Is there a gap in the area-weighted Motzkin chain?

Each site of an infinite chain has the states |0⟩, |u⟩, |d⟩, and H = Σhᵢ, where hᵢ acts on 2 consecutive sites as P₁ + P₂ + P₃, with orthogonal projectors on
P₁: |0u⟩ − |u0⟩
P₂: |d0⟩ − |0d⟩
P₃: |00⟩ − |ud⟩
Bound Δ, the infimum of the positive spectrum over all finite defects and domain walls between zero-energy states.

Lower bounds on the levels εₘ are rounded down.

The moves conserve the count N(u) − N(d). Up to period 3, the repeating patterns on which no term acts are u and d.

On 3 sites, h₁+h₂ splits the strings on which it acts into connected classes:
000 0ud u0d ud0: [[2,−1,0,−1], [−1,2,−1,0], [0,−1,2,−1], [−1,0,−1,2]]/2, eigenvalues 0, 1 (×2), 2
00u 0u0 u00 uud udu (and 1 more with this spectrum): [[2,−1,0,0,−1], [−1,2,−1,0,0], [0,−1,2,−1,0], [0,0,−1,1,0], [−1,0,0,0,1]]/2, characteristic polynomial x(4x² − 6x + 1)(4x² − 10x + 5), eigenvalues 0, (3 − √5)/4, (5 − √5)/4, (3 + √5)/4, (5 + √5)/4
0uu u0u uu0 (and 2 more with this spectrum): [[1,−1,0], [−1,2,−1], [0,−1,1]]/2, eigenvalues 0, 1/2, 3/2

Lower bounds. Let εₘ be the least nonzero level of m consecutive terms with open ends. Terms more than 1 apart commute, so their products are ≥ 0, and ‖h‖ ≤ 1. Squaring the block and adding its translates, as Knabe did, then gives Δ ≥ (mεₘ − 1)/(m − 1), which no length below makes positive. A semidefinite program also looks for a γ for which H² − γH splits into positive m-term pieces and positive distant products, so Δ ≥ γ.
m | largest matrix | εₘ ≥ | in the class of | unknowns in the program | γ | seconds
2 | 5 | 0.1909 | 00u | 3 | fails (≈ −0.62) | 0.02
3 | 12 | 0.0813 | 000u | 35 | fails (≈ −0.065) | 0.03
4 | 30 | 0.0430 | 0000u | 300 | fails (≈ −0.029) | 0.1
5 | 76 | 0.0253 | 00000u | – | not run | 0.04
6 | 196 | 0.0161 | 000000u | – | not run | 0.2

Upper bounds. H maps a finite defect in such patterns only to other shapes and positions of it, and any positive level among these is at least Δ (z is the Bloch phase per step, tried at ±1). A search of hundreds of defects for low levels gave this example:
- …uuu 0 uuu… only hops, in steps of 1. On it 2H = 2 − z − z⁻¹. Its rank is 0 at z = 1 but 1 at z = −1. So a band rises continuously from zero, as about 0.50 times the squared change in wave number.

Hence Δ = 0, and no block of any length could give a positive bound.